Covering a molecule with small reduced density matrices: 7 electrons in 7 orbitals of CrB at 4.90 Å

CrB, with its nuclei 4.90 Å apart along z. We keep 7 electrons in 7 localized ROHF/def2-SVP orbitals of the sextet, and freeze the other 22. Filled in the mean field: 1 = σ(Cr–B). Half filled: 2 = dyz(Cr), 3 = dxz(Cr), 4 = dxy(Cr), 5 = dx²−y²(Cr), 6 = σ*(Cr–B). Empty: 7 = σ*′(Cr–B).

H = Σ h_pq E_pq + ½ Σ (pq|rs)(E_pq E_rs − δ_qr E_ps), where E_pq = a_p†a_q + b_p†b_q, and a and b annihilate up and down electrons. Our bounds are for this finite model, defined by these rounded integrals, with h_pq = h_qp, (pq|rs) = (qp|rs) = (rs|pq) and all others zero. All energies are in millihartree.
h11 = −1498, h22 = −3490, h33 = −3490, h44 = −3472, h55 = −3472, h66 = −2326, h77 = −2397, h16 = 374, h17 = −241, h67 = −962
(11|11) = 202, (11|22) = 231, (11|33) = 231, (11|44) = 230, (11|55) = 230, (11|66) = 220, (11|77) = 225, (22|22) = 787, (22|33) = 726, (22|44) = 721, (22|55) = 721, (22|66) = 444, (22|77) = 466, (33|33) = 787, (33|44) = 721, (33|55) = 721, (33|66) = 444, (33|77) = 466, (44|44) = 775, (44|55) = 742, (44|66) = 434, (44|77) = 447, (55|55) = 775, (55|66) = 434, (55|77) = 447, (66|66) = 330, (66|77) = 337, (77|77) = 364
(12|12) = 4, (13|13) = 4, (14|14) = 4, (15|15) = 4, (16|16) = 58, (17|17) = 49, (23|23) = 30, (24|24) = 30, (25|25) = 30, (26|26) = 10, (27|27) = 13, (34|34) = 30, (35|35) = 30, (36|36) = 10, (37|37) = 13, (45|45) = 16, (46|46) = 20, (47|47) = 17, (56|56) = 20, (57|57) = 17, (67|67) = 132
(11|16) = 9, (11|17) = −12, (11|67) = 7, (22|15) = −2, (22|16) = −88, (22|17) = 56, (22|56) = 12, (22|57) = 10, (22|67) = 243, (33|15) = 2, (33|16) = −88, (33|17) = 56, (33|56) = −12, (33|57) = −10, (33|67) = 243, (44|16) = −90, (44|17) = 54, (44|67) = 229, (55|16) = −90, (55|17) = 54, (55|67) = 229, (66|16) = −27, (66|17) = 5, (66|67) = 106, (77|16) = −17, (77|17) = 5, (77|67) = 113
(12|25) = −1, (12|26) = −2, (12|27) = 2, (12|34) = 1, (13|24) = 1, (13|35) = 1, (13|36) = −2, (13|37) = 2, (14|23) = 2, (14|46) = −5, (15|56) = −5, (16|17) = −47, (16|67) = −60, (17|67) = 48, (23|46) = −12, (23|47) = −10, (24|35) = 14, (24|36) = 4, (24|37) = 6, (25|26) = −4, (25|27) = −6, (25|34) = −14, (26|27) = 8, (26|34) = 4, (27|34) = 6, (35|36) = 4, (35|37) = 6, (36|37) = 8, (46|47) = 14, (56|57) = 14

We want to raise a lower bound on the energy E of the lowest sextet by treating small clusters of orbitals exactly. Which clusters should they be, and how much does it matter that they agree where they overlap? The variational 2-RDM (two-electron reduced density matrix) lower bound, or bootstrap, is a semidefinite program. Its unknowns are the one- and two-body moments (expectation values), and it minimizes ⟨H⟩ under conditions that the true state meets. The moments that it finds, the minimizer, need not be those of any state. They can be taken real, and averaged over spin rotations and the changes of orbitals' signs that leave H unchanged. For an open shell, averaging over rotations makes the program smaller but the bound weaker. We start with the sum rules ⟨N⟩ = 7, ⟨E_pq N⟩ = 7⟨E_pq⟩ and ⟨S²⟩ = 35/4, and with ⟨O†O⟩ ≥ 0 for every O that removes two electrons (the P condition), adds two (Q) or moves one (G). At each step we try several further conditions, and keep the cheapest that gains at least half as much as the best.

For orbital 1, say, n1 = E11, m1 = 2 − n1, q1 = n1 − 1, S1 is its spin, and z1 and s1 project on zero and single occupation. A configuration lists the number of electrons in each orbital. The upper bound comes from a trial state, here the lowest sextet eigenvector, at −11045.098. Its main configurations, with their weights rounded down, are 2111110 22.5%, 2111101 19.6%, 1111111 18.4%, 1111120 11.7%, 0111121 10.8%, 0111112 8.9%. Numbers are computed in floating point unless they are called proved. Proved bounds are rounded outwards. Unproved energies and gains can be off by 1 in their last digit, as we round them so that they add up. Working uses the printed numbers, an expectation value given without working uses the unrounded moments, and a 0 may be a small number rounded.

Step 1. P, Q and G give −11064.938, which leaves a gap of 19.840. We show a few of the moments, rounded, in units of 10⁻³. We mostly pick ones that differ a lot from the trial state's, or that a test below depends on.
moment | meaning | trial state | minimizer
q5 | excess electrons in dx²−y²(Cr) | 0 | −61
m1q6 | holes in σ(Cr–B) times excess electrons in σ*(Cr–B) | 256 | 406
q4q5 | excess electrons in dxy(Cr) times excess electrons in dx²−y²(Cr) | 0 | −47
S1·S6 | spin correlation of σ(Cr–B) and σ*(Cr–B) | 45 | −91
S2·S6 | spin correlation of dyz(Cr) and σ*(Cr–B) | 76 | 196
E61 | an electron from σ(Cr–B) to σ*(Cr–B) | 74 | −1
E76² | a pair from σ*(Cr–B) to σ*′(Cr–B) | −192 | −277
Against the trial state, the minimizer changes the terms of H that move no electrons by −27.31. Among the others, it saves most on moving a pair from σ*(Cr–B) to σ*′(Cr–B) (−11.25), then an electron from σ(Cr–B) to σ*(Cr–B) (−9.11), then an electron from σ(Cr–B) to σ*′(Cr–B) (−6.41).

Erdahl's T1 condition is ⟨O†O + OO†⟩ ≥ 0 for any sum O of products of three annihilators. The three-body terms cancel. T2 is like T1, but for products of a creator followed by two annihilators. The negative eigenvalues of the whole T1 matrix, over spin orbitals, add up to −1901 in those units, with most weight on products of the orbitals 126 (8%), 136 (8%), 167 (7%) and 146 (7%). Those of T2 add up to −7082, led by 6†26 (4%), 6†36 (4%), 7†27 (3%) and 7†37 (3%).

To find the numbered tests, we scan thousands of simple inequalities at the minimizer, and pick a few that it breaks, favouring short ones with a large estimated gain.

(1) X = −q4 − q5, or 2 less the electrons in dxy(Cr) and dx²−y²(Cr), takes integer values, so X² ≥ X.
⟨X⟩ = ⟨−q4 − q5⟩ = −(−61) − (−61) = 122
⟨X²⟩ = ⟨2 − s4 − s5 + 2 q4q5⟩ = 2000 − 939 − 939 + 2(−47) = 28
⟨½X(X − 1)⟩ = ½(28) − ½(122) = −47, which is impossible. The trial state gives 0.

(2) An odd number of electrons in σ(Cr–B), σ*(Cr–B) and σ*′(Cr–B) leaves a net spin. With Y = m1 − q6 − q7 − 1 and T = S1 + S6 − S7, Y + 2Tz is odd, so its square is at least 1, and averaging over rotations gives 3Y² + 4T² ≥ 3.
⟨Y²⟩ = ⟨3 − m1 + 2 q6 + 2 q7 + 2 z1 − s6 − s7 − 2 m1q6 − 2 m1q7 + 2 q6q7⟩ = 3000 − 545 + 2(−67) + 2(−149) + 2(163) − 426 − 380 − 2(406) − 2(162) + 2(−135) = 137
⟨T²⟩ = ⟨¾ s1 + ¾ s6 + ¾ s7 + 2 S1·S6 − 2 S1·S7 − 2 S6·S7⟩ = ¾(220) + ¾(426) + ¾(380) + 2(−91) − 2(−10) − 2(67) = 473.5
⟨3Y² + 4T² − 3⟩ = 3(137) + 4(473.5) − 3000 = −695, which is impossible. The trial state gives 744.

We can ask that a few orbitals have a positive reduced density matrix, with only the electron numbers and spins that the other orbitals can complete. Its higher moments are new unknowns, shared with any other condition on those orbitals.
A condition's cost is its number of Lagrange multipliers: one for an equation or inequality, and r(r + 1)/2 for each spin block with r rows, which makes 3724 for P, Q and G. Its least eigenvalue is that of its matrix at the current minimizer, in the moments' units, with a row for each distinct product of operators. Its gain is the rise in the bound when we add it and solve again. A density matrix has a row for each allowed state. Higher moments are chosen to make the least eigenvalue as large as possible, even where kept conditions share them.
We rank the small sets of orbitals by an estimate of their gain, and try the leading ones and a few others. Once we have kept two sets of four orbitals, we rank only sets of three, and try a set of four only if a test points to it or it was a runner-up in the last step.
condition | cost | least eigenvalue | gain
density matrix of {4,5} | 13 | −12 | 0.937
density matrix of {1,3,6} | 49 | −59 | 0.557
density matrix of {1,4,7} | 49 | −52 | 0.532
density matrix of {1,6,7} | 49 | −73 | 19.050
density matrix of {1,4,6,7} | 141 | −51 | 19.364
density matrix of {1,5,6,7} | 141 | −51 | 19.364
We keep the density matrix of {1,6,7}, and the gap falls to 0.790.

T2′ extends T2 by letting each of its two squares add its own single annihilators, on any of the same orbitals, to O. Braces limit O to some orbitals. Doublet or quartet limits O to that spin. Three-positivity is ⟨O†O⟩ ≥ 0 for every O with terms of degree one and three, with the three-body moments as new unknowns.
How much of that density matrix was needed? Each of these follows from it, and is tried in its place.
condition | cost | least eigenvalue | gain | part of its gain
T1 on {1,6,7} | 37 | −87 | 7.670 | 40%
density matrices of {1,6}, {1,7} and {6,7} | 39 | −87 | 0.709 | 4%
quartet T2 on {1,6,7} | 45 | −59 | 0.195 | 1%
T2′ on {1,6,7} | 606 | −141 | 3.716 | 20%
T1 on {1,6,7} plus T2′ on {1,6,7} | 643 | – | 10.186 | 53%
three-positivity on {1,6,7} | 1094 | −73 | 18.492 | 97%

Step 2. The unit is now 10⁻⁴.
moment | meaning | trial state | minimizer
S1·S2 | spin correlation of σ(Cr–B) and dyz(Cr) | 302 | 977
S1·S3 | spin correlation of σ(Cr–B) and dxz(Cr) | 302 | 977
S3·S6 | spin correlation of dxz(Cr) and σ*(Cr–B) | 755 | 1332
S3·S7 | spin correlation of dxz(Cr) and σ*′(Cr–B) | 761 | 1323
E61E71 | electrons from σ(Cr–B) to σ*(Cr–B) and from σ(Cr–B) to σ*′(Cr–B) | 2886 | 3685

(3) This tests the amplitude for moving an electron from σ(Cr–B) to σ*(Cr–B) with the T2 operators u = E36a1 and v = E31a1, writing (u,v) for ⟨u†v + vu†⟩.
(u,u) = ⟨½ − ½ q3 + ½ q6 + ½ m1q3 − ½ m1q6 − ½ q3q6 − 2 S3·S6⟩ = 5000 − ½(−5) + ½(−657) + ½(−4) − ½(3318) − ½(14) − 2(1332) = 342
(v,v) = ⟨½ − ½ m1 − ½ q3 + z1 + ½ m1q3⟩ = 5000 − ½(7303) − ½(−5) + 2585 + ½(−4) = 3934
(u,v) = ⟨½ E61 − ½ E61m1 + ½ E31E63⟩ = ½(846) − ½(−881) + ½(2112) = 1919.5
For O = 2u − v, (O,O) = 4(342) + 3934 − 4(1919.5) = −2376, which is impossible. The trial state gives 1184.

(4) The spin of dxz(Cr) can couple to σ*′(Cr–B) only while that holds one electron, and S3·S7 is −¾ in a singlet and ¼ in a triplet. So S3·S7 ≤ ¼ s7.
⟨¼ s7 − S3·S7⟩ = ¼(4009) − 1323 ≈ −321, which is impossible. The trial state gives 461.

An independent density matrix keeps its higher moments to itself, which matters only if it has two or more orbitals in common with another.
condition | cost | least eigenvalue | gain if independent | gain
density matrix of {3,7} | 13 | −317 | – | 0.016
density matrix of {1,3,6} | 49 | −319 | 0.291 | 0.291
density matrix of {1,4,7} | 49 | −152 | 0.260 | 0.260
density matrix of {1,5,7} | 49 | −152 | 0.260 | 0.260
density matrix of {3,5,6} | 49 | −195 | – | 0.016
density matrix of {1,2,3,6} | 141 | −315 | 0.480 | 0.480
density matrix of {1,4,5,7} | 141 | −185 | 0.489 | 0.489
density matrix of {1,4,6,7} | 141 | −164 | 0.314 | 0.314
density matrix of {1,5,6,7} | 141 | −164 | 0.314 | 0.314
We keep the density matrix of {1,3,6}, and the gap falls to 0.499.

Step 3.
moment | meaning | trial state | minimizer
s7 | σ*′(Cr–B) singly occupied | 4890 | 4366
S1·S2 | spin correlation of σ(Cr–B) and dyz(Cr) | 302 | 1095
S1·S4 | spin correlation of σ(Cr–B) and dxy(Cr) | 298 | −271
S2·S7 | spin correlation of dyz(Cr) and σ*′(Cr–B) | 761 | 1401
E61E71 | electrons from σ(Cr–B) to σ*(Cr–B) and from σ(Cr–B) to σ*′(Cr–B) | 2886 | 3389

The negative eigenvalues of T1 add up to −7193, led by 126 (10%), 127 (10%), 147 (7%) and 124 (6%). Those of T2 add up to −30967, led by 1†12 (3%), 2†16 (2%), 6†26 (2%) and 2†17 (2%).

(5) The spin of dyz(Cr) can couple to σ*′(Cr–B) only while that holds one electron. So S2·S7 ≤ ¼ s7.
⟨¼ s7 − S2·S7⟩ = ¼(4366) − 1401 = −309.5, which is impossible. The trial state gives 461.

condition | cost | least eigenvalue | gain if independent | gain
density matrix of {2,7} | 13 | −304 | – | 0.019
density matrix of {1,2,6} | 49 | −291 | 0.121 | 0.121
density matrix of {1,2,7} | 49 | −277 | 0.126 | 0.126
density matrix of {2,3,5} | 49 | −0.36 | – | 0.001
density matrix of {2,6,7} | 49 | −222 | 0.077 | 0.077
density matrix of {1,2,3,6} | 141 | −198 | 0.189 | 0.189
density matrix of {1,2,4,7} | 141 | −209 | 0.267 | 0.267
density matrix of {1,2,6,7} | 141 | −214 | 0.144 | 0.144
We keep the density matrix of {1,2,4,7}, and the gap falls to 0.232.

Step 4. The unit is now 10⁻⁵.
moment | meaning | trial state | minimizer
s6 | σ*(Cr–B) singly occupied | 49978 | 44079
S1·S5 | spin correlation of σ(Cr–B) and dx²−y²(Cr) | 2984 | 11769
S5·S6 | spin correlation of dx²−y²(Cr) and σ*(Cr–B) | 7526 | 14943
E61E67 | electrons from σ(Cr–B) to σ*(Cr–B) and from σ*′(Cr–B) to σ*(Cr–B) | 24396 | 27075
E61E71 | electrons from σ(Cr–B) to σ*(Cr–B) and from σ(Cr–B) to σ*′(Cr–B) | 28861 | 31946
Against the trial state, the minimizer changes the terms of H that move no electrons by +9.173. Among the others, it saves most on moving two electrons from σ(Cr–B) and σ*′(Cr–B) to σ*(Cr–B) (−3.216), then two electrons from σ(Cr–B) to σ*(Cr–B) and σ*′(Cr–B) (−2.900), then a pair from σ(Cr–B) to σ*(Cr–B) (−2.317).

(6) The spin of dx²−y²(Cr) can couple to σ*(Cr–B) only while that holds one electron. So S5·S6 ≤ ¼ s6.
⟨¼ s6 − S5·S6⟩ = ¼(44079) − 14943 ≈ −3923, which is impossible. The trial state gives 4969.

condition | cost | least eigenvalue | gain if independent | gain
density matrix of {5,6} | 13 | −3919 | – | 0.048
density matrix of {1,5,6} | 49 | −2934 | 0.170 | 0.171
density matrix of {2,4,6} | 49 | −45 | 0.004 | 0.004
density matrix of {4,5,7} | 49 | −2115 | 0.129 | 0.129
density matrix of {5,6,7} | 49 | −2511 | 0.146 | 0.146
density matrix of {1,2,3,6} | 141 | −383 | 0.022 | 0.022
density matrix of {1,4,5,6} | 141 | −1982 | 0.187 | 0.187
density matrix of {1,5,6,7} | 141 | −2132 | 0.198 | 0.198
We keep the density matrix of {1,5,6}, and the gap falls to 0.061.

Step 5.
moment | meaning | trial state | minimizer
S3·S7 | spin correlation of dxz(Cr) and σ*′(Cr–B) | 7613 | 9160
S5·S7 | spin correlation of dx²−y²(Cr) and σ*′(Cr–B) | 7585 | 8905
E61 | an electron from σ(Cr–B) to σ*(Cr–B) | 7437 | 7382
E76m6 | an electron from σ*(Cr–B) to σ*′(Cr–B), times holes in σ*(Cr–B) | 20732 | 21473
E61E67 | electrons from σ(Cr–B) to σ*(Cr–B) and from σ*′(Cr–B) to σ*(Cr–B) | 24396 | 25083

The negative eigenvalues of T1 add up to −20675, led by 157 (11%), 137 (10%), 567 (8%) and 367 (7%). Those of T2 add up to −72483, led by 5†17 (3%), 3†17 (3%), 5†67 (2%) and 7†57 (2%).

(7) This tests the amplitude for moving an electron from σ*(Cr–B) to σ*′(Cr–B) with the T2 operators u = E56a6 and v = E57a6.
(u,u) = ⟨½ − ½ s6 − ½ q5q6⟩ = 50000 − ½(48335) − ½(−8) = 25836.5
(v,v) = ⟨½ − ½ q5q6 − ½ q5q7 + ½ q6q7 − 2 S5·S7⟩ = 50000 − ½(−8) − ½(−4) + ½(−19795) − 2(8905) = 22298.5
(u,v) = ⟨½ E76 − ½ E76m6 + ½ E56E75⟩ = ½(11368) − ½(21473) + ½(−39589) = −24847
For O = u + v, (O,O) = 25836.5 + 22298.5 + 2(−24847) = −1559, which is impossible. The trial state gives 204.

condition | cost | least eigenvalue | gain if independent | gain
density matrix of {1,2,6} | 49 | −197 | 0.011 | 0.011
density matrix of {1,5,7} | 49 | −541 | 0.027 | 0.027
density matrix of {3,6,7} | 49 | −443 | 0.018 | 0.018
density matrix of {5,6,7} | 49 | −499 | 0.027 | 0.027
density matrix of {1,4,5,6} | 141 | −145 | 0.016 | 0.016
density matrix of {1,5,6,7} | 141 | −650 | 0.027 | 0.027
density matrix of {3,5,6,7} | 141 | −365 | 0.043 | 0.043
density matrix of {4,5,6,7} | 141 | −452 | 0.034 | 0.034
We keep the density matrix of {1,5,7}, and the gap falls to 0.034.

These five additions cost 337. Leaving out each addition in turn would lose 17.353, 0.211, 0.351, 0.017 and 0.027. For comparison, P, Q and G would leave 0.002 with the density matrices of all triples at a cost of 1715, or 10.264 with all of T1 at a cost of 6958, or 10.557 with all of T2′ at a cost of 74781.

For the member of the multiplet with Sz = S, which S₊ annihilates, instead of the average over rotations, P, Q and G alone would cost 10675 and leave an energy gap of 0.000.

For the conditions that we kept, the Lagrange multipliers write H as a constant plus terms with nonnegative expectation values (a sum-of-squares certificate, too long to print). Rounding them and the trial state, checking in exact arithmetic and rounding the result outwards proves −11045.133 ≤ E ≤ −11045.097.
Evaluating the certificate in the trial state shows where the remaining gap is, rounded so as to add up: 0.018 in P, 0.011 in G, 0.001 in the density matrix of {1,6,7}, 0.001 in the density matrix of {1,3,6} and 0.003 in the density matrix of {1,2,4,7}. The other conditions have under 0.001 each.